Which excitation classes a density-matrix bound needs: nitrosamine (H₂NNO), (8e, 8o)

The model geometry is planar Cs, with these bond lengths in Å: N1–N2 1.32; N2–O 1.20; N1–H1 1.02; N1–H2 1.01. Angles: O–N2–N1 115°, H1–N1–N2 120°, H2–N1–N2 118°. Dihedral: H1–N1–N2–O 0°. H is the Coulomb Hamiltonian of 8 electrons in the 8 natural orbitals of a ¹A′ CASSCF/def2-SVP solution, with 8 inner orbitals (7 a′, 1 a″) kept full. This finite model is defined by its integrals in double precision, and its lower bounds say nothing about the continuum.

Orbitals (Cs labels; main atomic weights):
1 (a′): σ(N–N, N–H); N1 2s 59%, N2 2p 15%
2 (a′): σ(N1–N2, N1–H2); N1 2p 57%, H2 1s 22%
3 (a′): σ(N1–N2, N1–H1); N1 2p 55%, H1 1s 26%
4 (a″): π(N2–O); O 2p 64%, N2 2p 30%
5 (a″): π*(N1–N2, N2–O); N2 2p 54%, O 2p 35%
6 (a′): σ*(N–H); H1 1s 32%, N1 2p 30%, H2 1s 15%
7 (a′): σ*(N1–N2); N1 2p 31%, N2 2p 27%, N1 2s 11%
8 (a′): σ*(N–H); H2 1s 37%, H1 1s 20%, N1 2s 20%

The determinant Φ with occupations |22220000⟩ lies at −184.6794 hartree. E is H's lowest singlet eigenvalue, in millihartree (mEh) from there, and −E will be called the correlation energy. If operators are sorted by whether each index is filled or empty in Φ, which classes tighten the lower bound?

Energy bounds are rounded outwards (lower ones down, upper ones up). The gaps and percentages that follow come from the printed numbers.

⟨H⟩ is linear in the one- and two-electron density matrices (the moments), so its minimum under conditions that every state obeys is a lower bound, here certified in interval arithmetic. The minimizing moments are called the optimum. With annihilators a, occupations n = a†a and their total N, ⟨B†B⟩ ≥ 0 for any linear combination B of monomials aa (D), a†a† (Q) or a†a (G). For aaa (T1) or a†aa (T2), the three-electron terms cancel in ⟨B†B + BB†⟩ ≥ 0. The moments are spin-invariant, and obey the sum rules ⟨X(N − 8)⟩ = ⟨XS_z⟩ = 0 for X = 1 or a†a.

Full CI (924 ¹A′ functions) gives a state Ψ with the leading weights |22220000⟩ 0.929, |22202000⟩ 0.043, |21120110⟩ 0.0021, |22020020⟩ 0.0018, |20220002⟩ 0.0015, |22020200⟩ 0.0014 and occupations 1.987, 1.979, 1.979, 1.911, 0.089, 0.019, 0.019, 0.018. Ψ proves E ≤ −108.6238 and is numerically exact, so a lower bound's gap to that is its own slack. DQG gives E ≥ −117.07 in 0.3 s, a gap of 8.4462 mEh, or 7.8% of the correlation energy.

Write o for an annihilator on the filled orbitals 1, 2, 3 and 4, and v for one on the empty 5, 6, 7 and 8. The column Φ has ⟨B†B⟩, or ⟨B†B + BB†⟩, in Φ for a monomial B on distinct spin orbitals. Moments are uncertified. Barring one class of monomials from the B of DQG gives:
class | monomials | Φ | E ≥ without it | factor on the gap
oo (D) | C(8,2) = 28 | 1 | −119.30 | ×1.26
ov (D) | 8×8 = 64 | 0 | −118.08 | ×1.12
vv (D) | C(8,2) = 28 | 0 | −119.41 | ×1.28
o†o† (Q) | C(8,2) = 28 | 0 | −119.45 | ×1.28
o†v† (Q) | 8×8 = 64 | 0 | −117.70 | ×1.07
v†v† (Q) | C(8,2) = 28 | 1 | −119.29 | ×1.26
o†o (G) | 8×8 = 64 | 0 | −221.5 | ×13.4
o†v (G) | 8×8 = 64 | 0 | −398 | ×34.3
v†o (G) | 8×8 = 64 | 1 | −381 | ×32.2
v†v (G) | 8×8 = 64 | 0 | −222.5 | ×13.5

Without vv, the optimum violates D, for example on orbitals 4 [π(N2–O)], 5 [π*(N1–N2, N2–O)] and 7 [σ*(N1–N2)]. Take B₁ = a₄↓a₄↑, B₂ = a₅↓a₅↑ and B₃ = a₇↓a₇↑.
rounded mean of | Ψ | optimum
B₁†B₁ = n₄↑n₄↓ | 0.955 | 0.953
B₂†B₂ = n₅↑n₅↓ | 0.044 | 0.046
B₃†B₃ = n₇↑n₇↓ | 0.006 | 0.007
B₁†B₂ = a†₄↑a†₄↓a₅↓a₅↑ | −0.205 | −0.208
B₁†B₃ = a†₄↑a†₄↓a₇↓a₇↑ | −0.002 | −0.022
B₂†B₃ = a†₅↑a†₅↓a₇↓a₇↑ | 0.001 | −0.012
For B = B₁ + 3B₂ + 3B₃, the last column gives ⟨B†B⟩ = 0.953 + 9×0.046 + 9×0.007 − 6×0.208 − 6×0.022 − 18×0.012 = −0.166, against 0.181 in Ψ.

Without o†o†, the optimum violates Q, for example on orbitals 1 [σ(N–N, N–H)], 4 [π(N2–O)] and 5 [π*(N1–N2, N2–O)]. Take B₁ = a†₁↑a†₁↓ and B₂ = a†₄↑a†₅↓.
rounded mean of | Ψ | optimum
B₁†B₁ = (1−n₁↑)(1−n₁↓) = 1 − n₁↑ − n₁↓ + n₁↑n₁↓ | 0.002 | 0.002
B₂†B₂ = (1−n₄↑)(1−n₅↓) = 1 − n₄↑ − n₅↓ + n₄↑n₅↓ | 0.000 | 0.000
B₁†B₂ = a₁↓a₁↑a†₄↑a†₅↓ = a†₄↑a†₅↓a₁↓a₁↑ | 0.000 | −0.010
In the last column B₂ has a mean square of about zero, which by Cauchy–Schwarz leaves no room for such a cross term. For B = B₁ + B₂, ⟨B†B⟩ = 0.002 + 0.000 − 2×0.010 = −0.018, against 0.002 in Ψ.

Without o†v, the optimum violates G, for example on orbitals 3 [σ(N1–N2, N1–H1)], 4 [π(N2–O)], 5 [π*(N1–N2, N2–O)] and 6 [σ*(N–H)]. Take B₁ = a†₅↓a₄↓, B₂ = a†₄↑a₅↑ and B₃ = a†₃↑a₆↑.
rounded mean of | Ψ | optimum
B₁†B₁ = n₄↓(1−n₅↓) = n₄↓ − n₄↓n₅↓ | 0.955 | 0.920
B₂†B₂ = (1−n₄↑)n₅↑ = n₅↑ − n₄↑n₅↑ | 0.044 | 0.073
B₃†B₃ = (1−n₃↑)n₆↑ = n₆↑ − n₃↑n₆↑ | 0.004 | 0.051
B₁†B₂ = a†₄↓a₅↓a†₄↑a₅↑ = a†₄↑a†₄↓a₅↓a₅↑ | −0.205 | −0.262
B₁†B₃ = a†₄↓a₅↓a†₃↑a₆↑ = −a†₃↑a†₄↓a₆↑a₅↓ | 0.011 | 0.196
B₂†B₃ = a†₅↑a₄↑a†₃↑a₆↑ = −a†₃↑a†₅↑a₆↑a₄↑ | −0.003 | 0.001
For B = B₁ + 2B₂ − 2B₃, the last column gives ⟨B†B⟩ = 0.920 + 4×0.073 + 4×0.051 − 4×0.262 − 4×0.196 − 8×0.001 = −0.424, against 0.307 in Ψ.

Now add one three-index class to DQG. An eigenvalue is the least value of a condition's mean square over B with coefficients of norm 1, here at the DQG optimum (– if above −10⁻⁵).
class | monomials | Φ | eigenvalue | E ≥ | gap closed
ooo (T1) | C(8,3) = 56 | 1 | – | −117.07 | 0%
oov (T1) | C(8,2)×8 = 224 | 0 | −0.0034 | −114.07 | 36%
ovv (T1) | 8×C(8,2) = 224 | 0 | −0.0036 | −114.07 | 36%
vvv (T1) | C(8,3) = 56 | 1 | – | −117.07 | 0%
o†oo (T2) | 8×C(8,2) = 224 | 0 | −0.0021 | −116.99 | 0.9%
o†ov (T2) | 8×8×8 = 512 | 0 | −0.0040 | −113.32 | 44%
o†vv (T2) | 8×C(8,2) = 224 | 1 | – | −117.07 | 0%
v†oo (T2) | 8×C(8,2) = 224 | 1 | – | −117.07 | 0%
v†ov (T2) | 8×8×8 = 512 | 0 | −0.0037 | −113.24 | 45%
v†vv (T2) | 8×C(8,2) = 224 | 0 | −0.00093 | −117.02 | 0.6%

Within v†ov, the DQG optimum violates T2, for example on orbitals 1 [σ(N–N, N–H)], 2 [σ(N1–N2, N1–H2)], 3 [σ(N1–N2, N1–H1)], 5 [π*(N1–N2, N2–O)] and 6 [σ*(N–H)]. Take B₁ = a†₅↓a₆↑a₁↑, B₂ = a†₅↓a₆↑a₃↑ and B₃ = a†₅↓a₆↑a₂↑ (braces are anticommutators).
rounded mean of | Ψ | DQG
{B₁†, B₁} = n₁↑(1−n₅↓)n₆↑ + (1−n₁↑)n₅↓(1−n₆↑) = n₅↓ − n₁↑n₅↓ + n₁↑n₆↑ − n₅↓n₆↑ | 0.0075 | 0.0068
{B₂†, B₂} = n₃↑(1−n₅↓)n₆↑ + (1−n₃↑)n₅↓(1−n₆↑) | 0.0058 | 0.0052
{B₃†, B₃} = n₂↑(1−n₅↓)n₆↑ + (1−n₂↑)n₅↓(1−n₆↑) | 0.0050 | 0.0021
{B₁†, B₂} = [(1−n₅↓)n₆↑ − n₅↓(1−n₆↑)]a†₁↑a₃↑ = −(n₅↓ − n₆↑)a†₁↑a₃↑ | −0.0013 | −0.0028
{B₁†, B₃} = [(1−n₅↓)n₆↑ − n₅↓(1−n₆↑)]a†₁↑a₂↑ = −(n₅↓ − n₆↑)a†₁↑a₂↑ | −0.0016 | −0.0031
{B₂†, B₃} = [(1−n₅↓)n₆↑ − n₅↓(1−n₆↑)]a†₃↑a₂↑ = −(n₅↓ − n₆↑)a†₃↑a₂↑ | −0.0023 | −0.0033
For B = B₁ + B₂ + B₃, the last column gives ⟨B†B + BB†⟩ = 0.0068 + 0.0052 + 0.0021 − 2×0.0028 − 2×0.0031 − 2×0.0033 = −0.0043, against 0.0079 in Ψ. Alone, this 3×3 block gains next to nothing.

Two classes in the same B also bring their cross terms. The best six of the 21 pairs within T1 or T2:
pair | their separate shares | E ≥ | gap closed
o†oo with v†ov | 0.9% and 45% | −111.61 | 65%
o†ov with v†oo | 44% and 0% | −111.69 | 64%
o†vv with v†ov | 0% and 45% | −111.75 | 63%
o†ov with v†vv | 44% and 0.6% | −111.76 | 63%
o†ov with v†ov | 44% and 45% | −111.87 | 62%
oov with vvv | 36% and 0% | −111.91 | 61%

Across o†oo and v†ov, the DQG optimum violates T2, for example on orbitals 3 [σ(N1–N2, N1–H1)], 4 [π(N2–O)], 5 [π*(N1–N2, N2–O)] and 6 [σ*(N–H)]. Take B₁ = a†₃↓a₄↓a₄↑ and B₂ = a†₆↓a₅↓a₄↑.
rounded mean of | Ψ | DQG
{B₁†, B₁} = (1−n₃↓)n₄↑n₄↓ + n₃↓(1−n₄↑)(1−n₄↓) = n₃↓ − n₃↓n₄↑ − n₃↓n₄↓ + n₄↑n₄↓ | 0.0536 | 0.0491
{B₂†, B₂} = n₄↑n₅↓(1−n₆↓) + (1−n₄↑)(1−n₅↓)n₆↓ | 0.0005 | 0.0002
{B₁†, B₂} = [n₄↑ + (1−n₄↑)]a†₄↓a†₆↓a₅↓a₃↓ = a†₄↓a†₆↓a₅↓a₃↓ | 0.0031 | 0.0054
In the last column the cross term's size exceeds the Cauchy–Schwarz limit √(0.0491×0.0002) = 0.0031. For B = B₁ − 7B₂, ⟨B†B + BB†⟩ = 0.0491 + 49×0.0002 − 14×0.0054 = −0.0167, against 0.0347 in Ψ. Alone, this 2×2 block gains next to nothing.

Across o†ov and v†oo, the DQG optimum violates T2, for example on orbitals 1 [σ(N–N, N–H)], 4 [π(N2–O)] and 5 [π*(N1–N2, N2–O)]. Take B₁ = a†₅↓a₄↑a₁↓ and B₂ = a†₁↑a₅↑a₄↑.
rounded mean of | Ψ | DQG
{B₁†, B₁} = n₁↓n₄↑(1−n₅↓) + (1−n₁↓)(1−n₄↑)n₅↓ = n₅↓ + n₁↓n₄↑ − n₁↓n₅↓ − n₄↑n₅↓ | 0.9491 | 0.9531
{B₂†, B₂} = (1−n₁↑)n₄↑n₅↑ + n₁↑(1−n₄↑)(1−n₅↑) | 0.0001 | 0.0000
{B₁†, B₂} = −[n₄↑ + (1−n₄↑)]a†₁↑a†₁↓a₅↓a₅↑ = −a†₁↑a†₁↓a₅↓a₅↑ | 0.0031 | 0.0283
In the last column B₂ has a mean square of about zero, which by Cauchy–Schwarz leaves no room for such a cross term. For B = B₁ − 21B₂, ⟨B†B + BB†⟩ = 0.9531 + 441×0.0000 − 42×0.0283 = −0.2355, against 0.8630 in Ψ. Alone, this 2×2 block gives E ≥ −117.02, closing 0.6% of the gap.

From the best pair, classes are added according to the eigenvalue that they expose at the last optimum.
added | eigenvalue | spin-adapted operators | E ≥ | gap over −E | DQG gap closed | seconds
o†oo, v†ov | −0.0052 | 280 | −111.61 | 2.7% | 65% | 0.8
o†vv | −0.0028 | 368 | −109.867 | 1.1% | 85% | 1.3
o†ov | −0.00053 | 560 | −109.344 | 0.66% | 91% | 3.4
v†oo | −0.00016 | 648 | −109.162 | 0.50% | 94% | 4.0
v†vv | −0.00012 | 736 | −108.7667 | 0.13% | 98% | 6.7
ooo, oov, ovv, vvv | not calculated | 960 | −108.7667 | 0.13% | 98% | 7.3

With 29% of the operators, o†oo and v†ov bring 66% of what all of T1 and T2 bring.